Rabi-coupled bosons on the triangular lattice at filling 1

Each site of the infinite triangular lattice holds any number of bosons a and b, with n = n_a + n_b. A site has 6 neighbours.
H = −Σ_⟨ij⟩ K_ij + Σ u_i, with K_ij = a_i†a_j + b_i†b_j + h.c. and u = 4n_a(n_a − 1) + 4n_b(n_b − 1) + 24n_a n_b − 3(a†b + b†a).
Bound e, the lowest energy per site at mean density ⟨n⟩ = 1.

Bounds and percentage ranges are rounded outwards (lower ends down, upper ends up). Gaps and other percentages come from the printed numbers.

Anderson's bound writes H as a sum of overlapping cluster Hamiltonians h, each at least its lowest level. Single bonds need no chemical potential here. Each h conserves N = Σ n, so small N can be diagonalized (levels at or near the minimum are rounded down, to certified floors). For the tail of large N, h is bounded by a sum of one-site floors, since ±K_ij ≤ n_i + n_j, and minimizing over the composition, with a†b + b†a ≤ n, gives u ≥ 4n² − 7n.
A bond has h = −K₁₂ + (1/6)(u₁ + u₂). On |b, b⟩, |a, b⟩, |a, a⟩, |b², 0⟩, |ab, 0⟩, |a², 0⟩ (symmetrized) it is [0, −½√2, 0, −2, 0, 0; −½√2, 0, −½√2, 0, −2, 0; 0, −½√2, 0, 0, 0, −2; −2, 0, 0, 4/3, −½√2, 0; 0, −2, 0, −½√2, 4, −½√2; 0, 0, −2, 0, −½√2, 4/3]. For N = 0…5 the lowest levels are 0, −1.5, −2.1628, −1.81, −0.785, 0.794. For whole n the floor is (2/3)n² − (13/6)n ≥ 2n − 6.5 on each end, so h ≥ 2N − 13, which is at least −1 from N = 6 on. So e ≥ 3 × (−2.1628) ≥ −6.489.

Trial states bound e from above. The best Gutzwiller product of one-site states that was found has probabilities P(0), P(1), … ≈ 0.184, 0.642, 0.165, 0.009, <0.001, … with |⟨a⟩| = 0.60 and |⟨b⟩| = 0.60. From its unrounded amplitudes, on-site energy −0.545 and hopping −4.366 give e ≤ −4.911. Products of clusters of 2 sites, holding 1/6 of the bonds, give −4.930. Those of 3 sites, holding 1/3 of the bonds, give −4.953.

In the table, a cluster's bonds first have equal weights within a class, each with its share of its ends. Then each u, n and bond gets its own weight. The chemical potential is optimized for every entry. Sectors up to the listed N are certified one by one, on symmetric states, which hold the lowest level by Perron–Frobenius. Gaps from the reweighted bounds to −4.953 are relative to T = 4.38, the size of the hopping energy in the cluster product.
clusters | sites | N ≤ | states in the largest sector | e ≥ (equal) | e ≥ (reweighted) | gap | seconds
bonds | 2 | 18 | 670 | −6.489 | −6.489 | 35% | 0.2
pairs of adjacent bonds | 3 | 10 | 1547 | −5.965 | −5.925 | 22% | 0.3
triangles | 3 | 10 | 546 | −5.913 | −5.913 | 22% | 0.2
two triangles on one bond | 4 | 12 | 13668 | −5.665 | −5.650 | 16% | 2

Once averaged over the lattice's symmetries, a state has the same ⟨n⟩, ⟨u⟩ and ⟨K⟩ throughout each class, and reweighting exploits that. The optimum of the equally weighted two triangles on one bond has these uncertified averages:
part | averages | its best share of the class's u or K
α: 2 sites of degree 2 | ⟨n⟩ = 1.00, ⟨u⟩ = −1.04 | 0.26
β: 2 sites of degree 3 | ⟨n⟩ = 1.00, ⟨u⟩ = −0.83 | 0.74
4 bonds α–β | ⟨K⟩ = 1.58 | 0.69
1 bond β–β | ⟨K⟩ = 1.59 | 0.31
After reweighting, ⟨u⟩ = −0.89 on sites and ⟨K⟩ = 1.59 on bonds. Leaving the weights of n, of u or of the bonds unoptimized gives −5.651, −5.665 or −5.658. With all weights free, also making equivalent sites agree on every P(n) up to n = 4 gives −5.648. At the reweighted optimum (−5.650) the 4-site cluster has N = 4, and P(n) ≈ 0.160, 0.685, 0.150, 0.005, <0.001, … on a site of degree 3, against 0.183, 0.644, 0.164, 0.009, <0.001, … in the cluster product. Thus −5.648 ≤ e ≤ −4.953, and the Gutzwiller bound is too high by 0.95% to 17% of T.

With the hopping scaled by s, using reweighted triangles:
s | e ≥ | Gutzwiller e ≤
1/4 | −3.189 | −3.000
1/2 | −3.800 | −3.142
3/4 | −4.755 | −3.894
5/4 | −7.182 | −6.053
3/2 | −8.516 | −7.279
2 | −11.293 | −9.923
As e is concave in s, the true hopping energy at s = 1 is at least (−11.293 + 4.953)/1 = −6.34 and at most (−4.953 + 3.189)/0.75 = −2.352.